Two-electron density-matrix bounds for quintet TaF at 2.3 Å, (10e, 9o)

The bond is stretched from 1.89 to 2.3 Å. H is the Coulomb Hamiltonian of 10 electrons in the 9 natural orbitals of a ⁵B₂ CASSCF/def2-SVP (core potential on Ta) solution, with 6 inner orbitals (4 a₁, 1 b₁, 1 b₂) kept full. This finite model is defined by its integrals in double precision, and its lower bounds say nothing about the continuum.

Orbitals (C2v labels; main atomic weights; outer means beyond the valence shells):
1 (b₁), 2 (b₂): F 2pπ
3 (a₁): σ on F; F 2p 85%
4 (b₁): Ta 5dπ
5 (a₁): on Ta; Ta 6s 67%, Ta 5d 26%
6 (a₂): Ta 5dδ
7 (a₁): on Ta; Ta 5d 81%, Ta 6s 19%
8 (a₁): partly outer F pσ
9 (b₂): outer F pπ

The determinant Φ with occupations |222111100⟩ and unpaired spins up lies at −155.6768 hartree. E is H's lowest quintet eigenvalue, in millihartree (mEh) from there, and −E will be called the correlation energy. How closely does each positivity condition bound E, and what does it forbid?

Energy bounds are rounded outwards (lower ones down, upper ones up). The gaps and percentages that follow come from the printed numbers, and are rounded down where marked ≥.

⟨H⟩ is linear in the one- and two-electron density matrices (the moments), so its minimum under conditions that every state obeys is a lower bound, here certified in interval arithmetic. The minimizing moments are called the optimum. With annihilators a, occupations n = a†a and their total N, ⟨B†B⟩ ≥ 0 for any linear combination B of monomials aa (D), a†a† (Q) or a†a (G). For aaa (T1) or a†aa (T2), the three-electron terms cancel in ⟨B†B + BB†⟩ ≥ 0. With S_z = S = 2, the sum rules are ⟨X(N↑ − 7)⟩ = ⟨X(N↓ − 3)⟩ = ⟨XS₊⟩ = 0 for X = 1 or a†a. They fix 21 ↑↑, 21 ↑↓ and 3 ↓↓ electron pairs, and 1, 12 and 15 hole pairs. The 1,279 distinct moments fill blocks of these sizes.
operators | A₁ | A₂ | B₁ | B₂
D, Q, ΔS_z = 0 | 25 | 16 | 20 | 20
D, Q, ΔS_z = ±1 | 8 | 8 | 10 | 10
G, ΔS_z = 0 | 50 | 32 | 40 | 40
G, ΔS_z = ±1 | 25 | 16 | 20 | 20
T1, ΔS_z = ±1/2 | 80 | 80 | 82 | 82
T1, ΔS_z = ±3/2 | 16 | 24 | 22 | 22
T2, ΔS_z = ±1/2 | 276 | 249 | 264 | 264
T2, ΔS_z = ±3/2 | 80 | 80 | 82 | 82

H couples Φ by V = 270 mEh to a function with occupations |211111111⟩ that lies Δ = 2506 above it, so those two alone reach about Δ/2 − √(V² + Δ²/4) = −29. Full CI (670 ⁵B₂ functions) gives a state Ψ with the leading weights |222111100⟩ 0.978, |211111111⟩ 0.0086, |220111120⟩ 0.0062, |202111102⟩ 0.0045, |121211110⟩ 0.00049, |220121110⟩ 0.00046 and occupations 1.999, 1.981, 1.976, 1.001, 1.001, 1.000, 1.000, 0.023, 0.019. Ψ proves E ≤ −57.6520 and is numerically exact, so a lower bound's gap to that is its own slack. Among cheaper upper bounds, CISD (121 functions) gives −56.42, CISDT (397 functions) gives −57.01 and CISDTQ (625 functions) gives −57.6424, with excitations counted by orbital occupations.

In the ladder, Pauli caps each spin orbital at one electron. An eigenvalue is the least value of a condition's mean square over B with coefficients of norm 1, and the last column has those below −10⁻⁵ of the next two conditions, at each optimum.
conditions | E ≥ | gap | gap over −E | seconds | eigenvalues
D | −9446 | 9388.348 | 16285% | 0.7 | Q −4.0, G −23
D+Pauli | −7349 | 7291.348 | 12647% | 0.7 | Q −1.0, G −7.3
DQ | −507 | 449.348 | 779% | 0.9 | G −1.2, T1 −0.46
DG | −60.37 | 2.718 | 4.7% | 1.5 | Q −0.0083, T1 −0.0083
DQG | −58.624 | 0.972 | 1.7% | 1.5 | T1 −0.00035, T2 −0.00056
DQG+T1 | −58.327 | 0.675 | 1.2% | 2.9 | T2 −0.00029
DQG+T2 | −57.7734 | 0.1214 | 0.21% | 19 | –
DQG+T1+T2 | −57.7732 | 0.1212 | 0.21% | 21 | –

D alone lets orbital 6 [Ta 5dδ] hold 4.96 electrons, and Pauli closes 22% of the D gap.

The D+Pauli optimum violates Q, for example on orbitals 4 [Ta 5dπ] and 6 [Ta 5dδ]. For B = a†₄↑a†₆↑, B†B = (1−n₄↑)(1−n₆↑) = 1 − n₄↑ − n₆↑ + n₄↑n₆↑ has the rounded mean 0.000 in Ψ, but −1.000 in that optimum. In all, Q closes 94% of the D+Pauli gap. Imposing this inequality alone gives E ≥ −7257, or 1.3% of the gain from Q. All of Q on these 2 orbitals gives E ≥ −7245, or 1.5% of that gain.

The DQ optimum violates G, for example on orbitals 4 [Ta 5dπ] and 9 [outer F pπ]. For B = a†₉↑a₄↓, B†B = n₄↓(1−n₉↑) = n₄↓ − n₄↓n₉↑ has the mean 0.001 in Ψ, but −0.616 in that optimum. In all, G closes 99.8% of the DQ gap. Imposing this inequality alone gives E ≥ −503, or 0.9% of the gain from G. All of G on these 2 orbitals gives E ≥ −503, or 0.9% of that gain.

The DG optimum violates Q, for example on orbitals 1 [F 2pπ], 3 [σ on F] and 8 [partly outer F pσ]. Take B₁ = a†₈↑a†₈↓, B₂ = a†₃↑a†₃↓ and B₃ = a†₁↑a†₁↓.
rounded mean of | Ψ | DG
B₁†B₁ = (1−n₈↑)(1−n₈↓) = 1 − n₈↑ − n₈↓ + n₈↑n₈↓ | 0.9834 | 0.9839
B₂†B₂ = (1−n₃↑)(1−n₃↓) = 1 − n₃↑ − n₃↓ + n₃↑n₃↓ | 0.0069 | 0.0064
B₃†B₃ = (1−n₁↑)(1−n₁↓) = 1 − n₁↑ − n₁↓ + n₁↑n₁↓ | 0.0001 | 0.0000
B₁†B₂ = a₈↓a₈↑a†₃↑a†₃↓ = a†₃↑a†₃↓a₈↓a₈↑ | −0.0786 | −0.0838
B₁†B₃ = a₈↓a₈↑a†₁↑a†₁↓ = a†₁↑a†₁↓a₈↓a₈↑ | −0.0089 | −0.0228
B₂†B₃ = a₃↓a₃↑a†₁↑a†₁↓ = a†₁↑a†₁↓a₃↓a₃↑ | 0.0008 | −0.0004
For B = B₁ + 7B₂ + 7B₃, the last column gives ⟨B†B⟩ = 0.9839 + 49×0.0064 + 49×0.0000 − 14×0.0838 − 14×0.0228 − 98×0.0004 = −0.2341, against 0.1798 in Ψ. In all, Q closes 64% of the DG gap. Imposing this 3×3 block alone gives E ≥ −60.13, or 14% of the gain from Q. All of Q on these 3 orbitals gives E ≥ −60.12, or 14% of that gain.

The DQG optimum violates T1, for example on orbitals 2 [F 2pπ], 3 [σ on F] and 9 [outer F pπ]. For B = a₉↓a₃↓a₂↓ (braces are anticommutators), {B†, B} = n₂↓n₃↓n₉↓ + (1−n₂↓)(1−n₃↓)(1−n₉↓) = 1 − n₂↓ − n₃↓ − n₉↓ + n₂↓n₃↓ + n₂↓n₉↓ + n₃↓n₉↓ has the mean 0.00004 in Ψ, but −0.00008 in that optimum. In all, T1 closes 31% of the DQG gap. Imposing this inequality alone gains next to nothing. All of T1 on these 3 orbitals gives E ≥ −58.613, or 3.7% of the gain from T1.

The DQG optimum violates T2, for example on orbitals 2 [F 2pπ], 8 [partly outer F pσ] and 9 [outer F pπ]. Take B₁ = a†₈↑a₉↓a₂↑ and B₂ = a†₈↓a₉↓a₂↓.
rounded mean of | Ψ | DQG
{B₁†, B₁} = n₂↑(1−n₈↑)n₉↓ + (1−n₂↑)n₈↑(1−n₉↓) = n₈↑ − n₂↑n₈↑ + n₂↑n₉↓ − n₈↑n₉↓ | 0.00362 | 0.00310
{B₂†, B₂} = n₂↓(1−n₈↓)n₉↓ + (1−n₂↓)n₈↓(1−n₉↓) | 0.00054 | 0.00025
{B₁†, B₂} = −[n₉↓ + (1−n₉↓)]a†₂↑a†₈↓a₈↑a₂↓ = −a†₂↑a†₈↓a₈↑a₂↓ | −0.00098 | −0.00120
In the last column the cross term's size exceeds the Cauchy–Schwarz limit √(0.00310×0.00025) = 0.00088. For B = B₁ + 2B₂, ⟨B†B + BB†⟩ = 0.00310 + 4×0.00025 − 4×0.00120 = −0.00070, against 0.00186 in Ψ. In all, T2 closes 88% of the DQG gap. Imposing this 2×2 block alone gives E ≥ −58.618, or 0.7% of the gain from T2. All of T2 on these 3 orbitals gives E ≥ −58.594, or 3.5% of that gain.

The DQG+T1 optimum violates T2, for example on orbitals 1 [F 2pπ] and 7 [on Ta]. For B = a†₁↓a₇↓a₇↑, {B†, B} = (1−n₁↓)n₇↑n₇↓ + n₁↓(1−n₇↑)(1−n₇↓) = n₁↓ − n₁↓n₇↑ − n₁↓n₇↓ + n₇↑n₇↓ has the mean 0.000006 in Ψ, but −0.000008 in that optimum. In all, T2 closes 82% of the DQG+T1 gap. Imposing this inequality alone gains next to nothing. All of T2 on these 2 orbitals gains next to nothing.

The optima's moments, here and above, are uncertified. In this selection, n with no arrow counts both spins, and S is an orbital's spin.
rounded mean of | Ψ | DQG+T1+T2 | DQG+T1 | DQG | DQ
n₁ | 1.999 | 1.999 | 1.999 | 1.999 | 1.466
n₂ | 1.981 | 1.981 | 1.980 | 1.980 | 1.412
n₃ | 1.976 | 1.976 | 1.976 | 1.975 | 1.421
n₄ | 1.001 | 1.001 | 1.001 | 1.001 | 1.000
n₅ | 1.001 | 1.001 | 1.001 | 1.001 | 1.384
n₆ | 1.000 | 1.000 | 1.000 | 1.000 | 1.000
n₇ | 1.000 | 1.000 | 1.000 | 1.000 | 1.126
n₈ | 0.023 | 0.023 | 0.024 | 0.024 | 0.603
n₉ | 0.019 | 0.019 | 0.020 | 0.020 | 0.588
a†₈↑a†₈↓a₃↓a₃↑ | −0.079 | −0.079 | −0.080 | −0.080 | −0.107
a†₉↑a†₉↓a₂↓a₂↑ | −0.068 | −0.068 | −0.069 | −0.070 | −0.093
a†₈↑a†₈↓a₂↓a₂↑ | −0.011 | −0.010 | −0.010 | −0.008 | −0.002
S₆·S₇ | 0.250 | 0.250 | 0.250 | 0.250 | 0.120
S₄·S₆ | 0.250 | 0.250 | 0.250 | 0.250 | 0.138

So −57.7732 ≤ E ≤ −57.6520. CISD provably holds at least 56.42/58.624 ≥ 96.2% of the correlation energy by DQG, and 56.42/57.7732 ≥ 97.6% by DQG+T1+T2.